Two electrons on a sphere around a magnetic monopole, between two solvable couplings

Two electrons on a sphere that is pierced evenly by five flux quanta have H = ½(π₁² + π₂²) + V, with V = 15/r along the chord r, for unit radius. For a radius of 15 bohr the energy is E/225 hartree. The π are kinetic momenta, every Landau level is kept, and there is no Zeeman term. E is the lowest level with total angular momentum 0, whose states are spatially antisymmetric.

Bounds are rounded outwards (lower ones down, upper ones up), and λ's fraction of the way between the solvable couplings is rounded down. Relative errors come from the printed numbers.

Write the state as f(r) times the free state in the lowest Landau level. On f, H = 5/2 + K + V, and means ⟨…⟩ have the weight r¹¹ on [0, 2]. Here Krᵏ = ¼k(k + 12) rᵏ − k(k + 10) rᵏ⁻². With V = λ/r and ε = E − 5/2, f = Σcₖrᵏ needs k(k + 10)cₖ = λcₖ₋₁ + [¼(k − 2)(k + 10) − ε]cₖ₋₂, with c₀ = 1.

To end at degree 2 the series needs ε = 7, and then c₁ = (1/11)λ, c₂ = −7/24 + (1/264)λ² and c₃ = −(167/10296)λ + (1/10296)λ³. The largest zero of c₃, λ² = 167, λ ≈ 12.92285, gives the nodeless ground state f ≈ 1 + 1.175r + 0.3409r².

To end at degree 3 the series needs ε = 45/4, and then c₁ = (1/11)λ, c₂ = −15/32 + (1/264)λ², c₃ = −(421/13728)λ + (1/10296)λ³ and c₄ = 255/7168 − (107/128128)λ² + (1/576576)λ⁴. The largest zero of c₄, λ² = 963/4 + √37449, λ ≈ 20.83908, gives likewise f ≈ 1 + 1.894r + 1.176r² + 0.2399r³.

ε(λ) is concave, being a minimum of linear functions, and λ = 15 lies at least 0.26239 of the way from 12.92285 to 20.83908, so ε ≥ 7 + 0.26239 × 17/4 ≥ 8.1151. The two exact states, used as trial states, give the tangents 7 + 2.07715 × 0.538444 ≤ 8.11843 and 45/4 − 5.83908 × 0.535417 ≤ 8.12366, whose slopes are their means of 1/r.

At λ = 15 itself, take ε = 7.98, the best from a scan, and stop at degree 3, working with exact coefficients and rounding only for display:
f ≈ 1 + (15/11)r + 0.51977r² + 0.034528r³
(K + V − 7.98)f ≈ 0.008542r² + 0.1129r³.
Both are positive, so Barta gives ε ≥ 7.98.
With 8.66 and degree 2:
f ≈ 1 + (15/11)r + 0.49144r²
(K + V − 8.66)f ≈ −0.005682r − 0.8158r².
Their signs differ everywhere, so the mean energy is lower and ε ≤ 8.66.

⟨Krᵏ⟩ = 0 and ⟨r⟩ = 24/13 give ⟨r²⟩ = 24/7, ⟨r³⟩ = 32/5, ⟨r⁴⟩ = 12, ⟨r⁵⟩ = 384/17 and ⟨r⁶⟩ = 128/3. So Barta's unrounded f has ⟨f²⟩ ≈ 30.723, mean 7.98 + 0.137550007 and variance 0.00023066. The series ends at degree 4 with one change of sign at λ ≈ 14.66, where the second level is therefore at least 16, and it rises with λ, so Temple subtracts 0.00023066/(16 − 8.117550007).

Against the estimate ε ≈ 8.11752150 from 14 powers:
method | ε | relative error
chord | ≥ 8.1151 | 0.030%
series of degree 3 | ≥ 7.98 | 1.7%
Temple | ≥ 8.11752074 | 9.4×10⁻⁶%
better tangent | ≤ 8.11843 | 0.011%
series of degree 2 | ≤ 8.66 | 6.7%
mean of Barta's f | ≤ 8.117551 | 0.00036%
Hence 10.61752074 ≤ E ≤ 10.617551.